Effective mass along ∇x from the ground state's density, in a simple cubic lattice with space group P4̄3m

In the infinite continuum, H = −∇² + (∇²√ρ)/√ρ has ground state √ρ, where

ρ = 1 − 0.15 C₁ − 0.4 C₂ + 0.1 C₃
C₁ = cos x + cos y + cos z
C₂ = sin x sin y sin z
C₃ = cos 2x + cos 2y + cos 2z

For small k along ∇x the lowest band is φ|k|². Bound φ = m/m*, which is also a mean-field condensate's superfluid fraction at this density.

Bounds are rounded outwards (lower ones down, upper ones up). Percentages come from the printed numbers.

For periodic u, the state √ρ exp(iκ(x + u)) has energy κ²J, where J = ⟨ρ|∇(x + u)|²⟩ is a mean over the cell. The best u is exact to order κ², so φ = min J. Subdividing the cell proves 0.25 ≤ ρ ≤ 1.76, so φ ≥ 0.25. By Cauchy–Schwarz, any conserved current also gives a lower bound. A uniform one gives φ ≥ 1/⟨1/ρ⟩ ≥ 0.91, and straight streamlines (Leggett) the mean of each line's harmonic mean, φ ≥ 0.95. At fixed x, ρ averages to 1 − 0.15 cos x + 0.1 cos 2x, so the best u(x) gives the harmonic mean of that, φ ≤ 0.986.

Any u has a residual r = ∇·ρ∇(x + u), and correcting it would lower J by exactly ⟨r (−∇·ρ∇)⁻¹ r⟩. Replacing ρ there by its extremes puts the minimum between J − R/0.25 and J − R/1.76, where R = ⟨r (−∇²)⁻¹ r⟩. These 15 waves are needed, with −∇²f = tf:

wave | t | mean square
f₁ = sin x | 1 | 1/2
f₂ = cos x sin y sin z | 3 | 1/8
f₃ = sin 2x | 4 | 1/2
f₄ = sin x cos y + sin x cos z | 2 | 1/2
f₅ = sin y sin z | 2 | 1/4
f₆ = sin 2x cos y + sin 2x cos z | 5 | 1/2
f₇ = sin x cos 2y + sin x cos 2z | 5 | 1/2
f₈ = cos 2x sin y sin z | 6 | 1/8
f₉ = cos x sin 2y sin z + cos x sin y sin 2z | 6 | 1/4
f₁₀ = sin 2x cos 2y + sin 2x cos 2z | 8 | 1/2
f₁₁ = sin 3x | 9 | 1/2
f₁₂ = cos 3x sin y sin z | 11 | 1/8
f₁₃ = cos x sin 3y sin z + cos x sin y sin 3z | 11 | 1/4
f₁₄ = sin 2x cos 2y cos 2z | 12 | 1/8
f₁₅ = sin 4x | 16 | 1/2

∇x·∇C₁ = −f₁, ∇x·∇C₂ = f₂ and ∇x·∇C₃ = −2 f₃. So u = 0 has r = 0.15 f₁ − 0.4 f₂ − 0.2 f₃ and R = 0.15²×(1/2)/1 + 0.4²×(1/8)/3 + 0.2²×(1/2)/4 ≈ 0.02292, giving 0.908 ≤ φ ≤ 0.987, which gains nothing from below. Next vary u in f₁, f₂ and f₃.

−∇·(C₁∇f₁) = f₃ + f₄
−∇·(C₂∇f₁) = −f₈
−∇·(C₃∇f₁) = (1/2) f₁ + f₇ + (3/2) f₁₁
−∇·(C₁∇f₂) = f₅ + 2 f₈ + 2 f₉
−∇·(C₂∇f₂) = (1/4) f₃ − (1/2) f₁₀ + (3/4) f₁₄
−∇·(C₃∇f₂) = −(1/2) f₂ + (5/2) f₁₂ + (5/2) f₁₃
−∇·(C₁∇f₃) = f₁ + 4 f₆ + 3 f₁₁
−∇·(C₂∇f₃) = f₂ − 3 f₁₂
−∇·(C₃∇f₃) = 4 f₁₀ + 4 f₁₅

With coefficients c₁, c₂ and c₃, J = 1 − 0.15 c₁ + 0.1 c₂ + 0.2 c₃ + 0.525 c₁² − 0.15 c₁c₃ + 0.36875 c₂² − 0.1 c₂c₃ + 2 c₃². Near its minimum, u = 0.14 f₁ − 0.14 f₂ − 0.05 f₃ has J ≈ 0.97787 and
r = −0.0045 f₁ − 0.007 f₂ + 0.007 f₃ + 0.021 f₄ − 0.021 f₅ − 0.03 f₆ − 0.014 f₇ − 0.098 f₈ − 0.042 f₉ + 0.048 f₁₀ − 0.0435 f₁₁ + 0.095 f₁₂ + 0.035 f₁₃ − 0.042 f₁₄ + 0.02 f₁₅.
Then R ≈ 0.000977 (its largest parts being 20% from f₈, 15% from f₁₀ and 11% from f₄), so 0.9739 ≤ φ ≤ 0.9774. The best u has the symmetry of ∇x·∇ρ, and all such waves up to a cutoff give:

symmetrized waves in u | J ≤ | φ ≥ | φ ≤ | width/(1 − φ) | time
6 with t ≤ 4 | 0.9777 | 0.9746 | 0.9773 | 12% | 1 ms
15 with t ≤ 8 | 0.9772 | 0.9758 | 0.9770 | 5.2% | 1 ms
38 with t ≤ 14 | 0.97680 | 0.97661 | 0.97678 | 0.73% | 1 ms
86 with t ≤ 26 | 0.976740 | 0.976721 | 0.976737 | 0.069% | 2 ms
193 with t ≤ 46 | 0.97673295 | 0.97673205 | 0.97673282 | 0.0033% | 23 ms
427 with t ≤ 81 | 0.97673261 | 0.97673257 | 0.97673261 | 0.00017% | 19 ms

So 1.02382165 ≤ m*/m ≤ 1.02382170. Second order in ρ − 1 gives 1 − 0.02292, which is provably too high, by about 1.5% of 1 − φ.

Changing the modulation gives:

ρ | second order | certified φ
1 − 0.075 C₁ − 0.2 C₂ + 0.05 C₃ | 0.9943 | [0.9943, 0.9944]
1 + 0.075 C₁ + 0.2 C₂ − 0.05 C₃ | 0.9943 | [0.9940, 0.9941]
1 − 0.4 C₂ + 0.1 C₃ | 0.9883 | [0.9870, 0.9871]
1 − 0.15 C₁ + 0.1 C₃ | 0.9838 | [0.9849, 0.9850]
1 − 0.15 C₁ − 0.4 C₂ | 0.9821 | [0.9815, 0.9816]